The order of the low levels of H₆⁴⁺ (line, R = 1.25 bohr)

Two electrons move in the continuum around fixed nuclei: H(1), H(2), H(3), H(4), H(5) and H(6) lie on a line in that order, with spacing R, where R = 1.25. In atomic units Ĥ = h₁ + h₂ + 1/r₁₂, with h = −∇²/2 − 1/r_H(1) − 1/r_H(2) − 1/r_H(3) − 1/r_H(4) − 1/r_H(5) − 1/r_H(6). Energies omit the nuclear repulsion, 5·1/1.25 + 4·1/2.5 + 3·1/3.75 + 2·1/5 + 1/6.25 = 6.96. The point group is D∞h, of whose rotations about the z axis only multiples of 45° are used to sort the states. Levels are numbered 1¹Σg⁺, 2¹Σg⁺, … in each sector. How much of their order can be proved?

Bounds are rounded outwards (lower ones down, upper ones up). Gaps come from the printed numbers.

The states of h below −1.16 are counted by the eigenvalues above 1 of its Birman–Schwinger kernel. Expanding that in 1224 Sturmians, with a bound on the rest, shows that eigenvalue number 16 is at most 0.981, so there are only 15: 4×σg + 3×σu + 2×πu + πg + δg. Gaussian orbitals |i⟩ approximate those, and 2×πu + 3×σu + 2×σg + πg + δg more allow for correlation. Bounds on their residuals prove h ≥ Σ eᵢ|i⟩⟨i| − 1.16(1 − P), where P projects on all 28. These are the main ones used below, with their radius about the centre of charge, their mean inverse distance from each kind of centre (which shows where they sit) and their e:

orbital | √⟨r²⟩ | ⟨1/r_H(1)⟩ | ⟨1/r_H(2)⟩ | ⟨1/r_H(3)⟩ | e
1σg | 1.43 | 0.36 | 0.65 | 1.03 | −3.1846
1σu | 2.10 | 0.49 | 0.80 | 0.67 | −2.8124
2σg | 2.51 | 0.60 | 0.66 | 0.60 | −2.3906
2σu | 2.84 | 0.63 | 0.51 | 0.60 | −1.9245
1πu | 2.1 | 0.31 | 0.44 | 0.57 | −1.8584
1πg | 2.8 | 0.35 | 0.44 | 0.43 | −1.5395

Without repulsion a configuration has its bare energy, the sum of its e. A state with an electron outside P is only known to lie above −3.1846 − 1.16 = −4.3446, a ceiling on every bound from these orbitals. Bazley's projection restores part of the repulsion: by Cauchy–Schwarz, 1/r₁₂ is at least the operator that is (Q r₁₂ Q)⁻¹ on a set Q of configurations and 0 elsewhere, so that replacement lowers every level. Here Q holds all 784 products, and the true Ĥ in the same space gives upper bounds (31 s). Each gap is relative to the level's distance below the one-electron ion at −3.183.

level | leading configuration (uncertified) | its bare energy | lower | upper | gap
1¹Σg⁺ | (1σg)² 86% | −3.1846 − 3.1846 = −6.3692 | −5.764 | −5.746 | 0.70%
1³Σu⁺ | 1σg 1σu 97% | −3.1846 − 2.8124 = −5.9970 | −5.617 | −5.612 | 0.21%
1¹Σu⁺ | 1σg 1σu 88% | −3.1846 − 2.8124 = −5.9970 | −5.368 | −5.342 | 1.2%
1³Σg⁺ | 1σg 2σg 97% | −3.1846 − 2.3906 = −5.5752 | −5.179 | −5.171 | 0.40%
2¹Σg⁺ | (1σu)² 54% | −2.8124 − 2.8124 = −5.6248 | −5.176 | −5.149 | 1.4%
3¹Σg⁺ | 1σg 2σg 58% | −3.1846 − 2.3906 = −5.5752 | −4.952 | −4.913 | 2.3%
2³Σu⁺ | 1σu 2σg 91% | −2.8124 − 2.3906 = −5.2030 | −4.860 | −4.851 | 0.54%
2¹Σu⁺ | 1σu 2σg 45% | −2.8124 − 2.3906 = −5.2030 | −4.723 | −4.688 | 2.3%
3³Σu⁺ | 1σg 2σu 93% | −3.1846 − 1.9245 = −5.1091 | −4.712 | −4.697 | 0.99%
1³Πu | 1σg 1πu 96% | −3.1846 − 1.8584 = −5.0430 | −4.616 | −4.607 | 0.63%
1¹Πu | 1σg 1πu 91% | −3.1846 − 1.8584 = −5.0430 | −4.556 | −4.539 | 1.3%
3¹Σu⁺ | 1σg 2σu 47% | −3.1846 − 1.9245 = −5.1091 | −4.520 | −4.456 | 5.0%
4¹Σg⁺ | (2σg)² 44% | −2.3906 − 2.3906 = −4.7812 | −4.421 | −4.403 | 1.5%
1¹Πg | 1σg 1πg 65% | −3.1846 − 1.5395 = −4.7241 | −4.399 | −4.391 | 0.66%
1³Πg | 1σg 1πg 75% | −3.1846 − 1.5395 = −4.7241 | −4.382 | −4.371 | 0.93%
2³Σg⁺ | 1σu 2σu 84% | −2.8124 − 1.9245 = −4.7369 | −4.381 | −4.365 | 1.4%

The same calculation puts every other level at −4.345 or above, so exactly 7·1 + 2·2 + 5·3 + 2·6 = 38 states lie lower, counting each level's spin and spatial degeneracy. The proved order is 1¹Σg⁺ < 1³Σu⁺ < 1¹Σu⁺ < {1³Σg⁺, 2¹Σg⁺} < 3¹Σg⁺ < 2³Σu⁺ < {2¹Σu⁺, 3³Σu⁺} < 1³Πu < 1¹Πu < 3¹Σu⁺ < 4¹Σg⁺ < 1¹Πg < {1³Πg, 2³Σg⁺}, with overlapping enclosures in braces.

Separate Temple–Lehmann bounds with correlated Gaussians narrow 1¹Σg⁺ to [−5.7482700, −5.7482317], 1³Σu⁺ to [−5.6129752, −5.6129499], 1¹Σu⁺ to [−5.3463693, −5.3463088], 2¹Σg⁺ to [−5.15425, −5.15340] and 3¹Σg⁺ to [−4.9218, −4.9202]. That sharpens the order to 1¹Σg⁺ < 1³Σu⁺ < 1¹Σu⁺ < 1³Σg⁺ < 2¹Σg⁺ < 3¹Σg⁺ < 2³Σu⁺ < {2¹Σu⁺, 3³Σu⁺} < 1³Πu < 1¹Πu < 3¹Σu⁺ < 4¹Σg⁺ < 1¹Πg < {1³Πg, 2³Σg⁺}.

Where one configuration makes up at least half of both a triplet and a singlet of the same symmetry, the best of these enclosures test Hund's rule. The means are those of the pure configuration in each spin:

configuration | levels | ⟨r₁₂⟩ | ⟨1/r₁₂⟩ | singlet − triplet | lower level
1σg 1σu | 1³Σu⁺, 1¹Σu⁺ | 2.84, 1.75 | 0.408, 0.771 | [0.2665806, 0.2666664] | triplet
1σg 2σg | 1³Σg⁺, 3¹Σg⁺ | 2.72, 2.50 | 0.426, 0.630 | [0.2492, 0.2588] | triplet
1σg 1πu | 1³Πu, 1¹Πu | 2.52, 2.23 | 0.465, 0.582 | [0.051, 0.077] | triplet
1σg 1πg | 1³Πg, 1¹Πg | 2.95, 2.91 | 0.399, 0.439 | [−0.028, −0.009] | singlet